Classical spins with Dzyaloshinskii–Moriya terms on the bcc lattice, with J₁, D₁ and J₂

The infinite bcc lattice consists of the integer points (x, y, z) with all three coordinates even or all odd, with metric R² = x² + y² + z². Each site has a classical unit vector S in three dimensions, and each pair of class 1 has the energy J₁ S·S′ + D₁ n·(S×S′) and each pair of class 2 has the energy J₂ S·S′. For the separation (x, y, z) from S to S′, n is the shortest integer vector along it.

class | R² | example | pairs per site
1 | 3 | (0,0,0) to (1,1,1) | 4
2 | 4 | (0,0,0) to (2,0,0) | 3

Bound the ground-state energy per site, E₀, for (J₁, D₁, J₂) = (1, −2, 3), (1, −1, −2), (−3, −4, 2) and (1, −5, 2).

Decimal bounds are rounded outwards (lower ones down, upper ones up). Gaps come from the printed bounds.

The Luttinger–Tisza method relaxes |S| = 1 on every site to ⟨|S|²⟩ = 1 on average. The energy is then a quadratic form in Fourier modes, so E₀ ≥ min λ(k), where λ is the lowest eigenvalue of Λ = ½ Σ M e^(ik·r), summed over the separations r, with M the matrix of a bond S·MS′. Here k·r = ux + vy + wz. The nonzero upper entries are
Λ(x,x) = Λ(y,y) = Λ(z,z) = 4J₁ cos u cos v cos w + J₂(cos 2u + cos 2v + cos 2w)
Λ(x,y) = 4D₁ i cos u cos v sin w
Λ(x,z) = −4D₁ i cos u sin v cos w
Λ(y,z) = 4D₁ i sin u cos v cos w

Symmetric points of the zone, with some exact eigenvalues, are:
k₁ = (0°, 0°, 0°): 4J₁ + 3J₂ (×3)
k₂ = (180°, 0°, 0°): 3J₂ − 4J₁ (×3)
k₃ = (90°, 90°, 0°): −J₂ (×3)
k₄ = (90°, 90°, 90°): −3J₂ (×3)

For (1, −2, 3), the largest singular value of M is √13 in class 1 and 3 in class 2, so term by term E₀ ≥ −4·√13 − 3·3 ≥ −23.43.
In floating point, λ = 13, 5, −3, −9 at the symmetric points. The least found is −9, at k₄. A grid of N steps along each reciprocal period misses at most B(2π/N)²/8, where B sums bounds on Λ's second derivatives in those phases. With B = 48, the grids N = 8, 64, 8192 (refined only where needed, in interval arithmetic) each have the least λ = −9, and so prove E₀ ≥ −12.8, −9.058, −9.0001, in 0.5 s.
Coplanar spins with periods (2,2,0), (2,0,2), (0,2,2), pointing along [0,0,−1] at (0,0,0); [0,0,1] at (2,0,0); [0,−1,0] at (1,1,1); [0,1,0] at (3,1,1), have energies per site, coupling by coupling, of (0, 0, −9) and E = −9. So −9.0001 ≤ E₀ ≤ −9. Relative to the size of the upper bound, the gaps were 160% (terms) and 0.0011% (Luttinger–Tisza, all from the grid and rounding).

For (1, −1, −2), the largest singular value of M is 2 in class 1 and 2 in class 2, so term by term E₀ ≥ −4·2 − 3·2 = −14.
Here λ = −2, −10, 2, 6 at the symmetric points. The least found is −10.6604, at k = (160.9°, 0°, 0°). With B = 30, the grids N = 8, 64, 8192 have the least λ = −10.2426, −10.6566, −10.66038, and so prove E₀ ≥ −12.6, −10.693, −10.6604, in 0.9 s.
Coplanar spins, optimized in the 7-site cell with periods (2,0,0), (0,2,0), (1,1,7) (directions not listed), have energies (−3.60388, −1.73553, −5.24698) and E ≤ −10.5863. Coplanar spins at azimuth k·r on the site at r, with k = (160.9°, 0°, 0°), all at polar angle 90° (as whenever none is given), turning right-handedly about (1,0,0) and averaged over a common phase, have energies (−3.77980, −1.30887, −5.57171) and E ≤ −10.6603. So −10.6604 ≤ E₀ ≤ −10.6603. The gaps were 31% (terms) and 0.00094% (Luttinger–Tisza, all from the grid and rounding).

For (−3, −4, 2), the largest singular value of M is √57 in class 1 and 2 in class 2, so term by term E₀ ≥ −4·√57 − 3·2 ≥ −36.20.
Here λ = −6, 18, −2, −6 at the symmetric points. The least found is −16.8803, at k = (62.5°, 0°, 0°). With B = 78, the grids N = 8, 64, 8192 have the least λ = −16.0990, −16.8786, −16.8803, and so prove E₀ ≥ −22.2, −16.973, −16.8804, in 0.8 s.
Coplanar spins, optimized in the 6-site cell with periods (2,0,0), (0,2,0), (0,0,6) (directions not listed), have energies (−6.0000, −13.8564, 3.0000) and E ≤ −16.8564. Coplanar spins with k = (62.5°, 0°, 0°), turning right-handedly about (1,0,0) and averaged over a common phase, have energies (−5.54098, −14.19217, 2.85285) and E ≤ −16.8803. So −16.8804 ≤ E₀ ≤ −16.8803. The gaps were 114% (terms) and 0.00059% (Luttinger–Tisza, all from the grid and rounding).

For (1, −5, 2), the largest singular value of M is √76 in class 1 and 2 in class 2, so term by term E₀ ≥ −4·√76 − 3·2 ≥ −40.88.
Here λ = 10, 2, −2, −6 at the symmetric points. The least found is −18.2847, at k = (98.2°, 0°, 0°). With B = 78, the grids N = 8, 64, 8192 have the least λ = −18, −18.2700, −18.28468, and so prove E₀ ≥ −24.1, −18.364, −18.2847, in 0.7 s.
Coplanar spins, optimized in the 7-site cell with periods (2,0,0), (0,2,0), (1,1,7) (directions not listed), have energies (−0.89008, −19.49856, 2.19806) and E ≤ −18.1905. Coplanar spins with k = (98.2°, 0°, 0°), turning right-handedly about (1,0,0) and averaged over a common phase, have energies (−0.5705, −19.7955, 2.0814) and E ≤ −18.2846. So −18.2847 ≤ E₀ ≤ −18.2846. The gaps were 124% (terms) and 0.00055% (Luttinger–Tisza, all from the grid and rounding).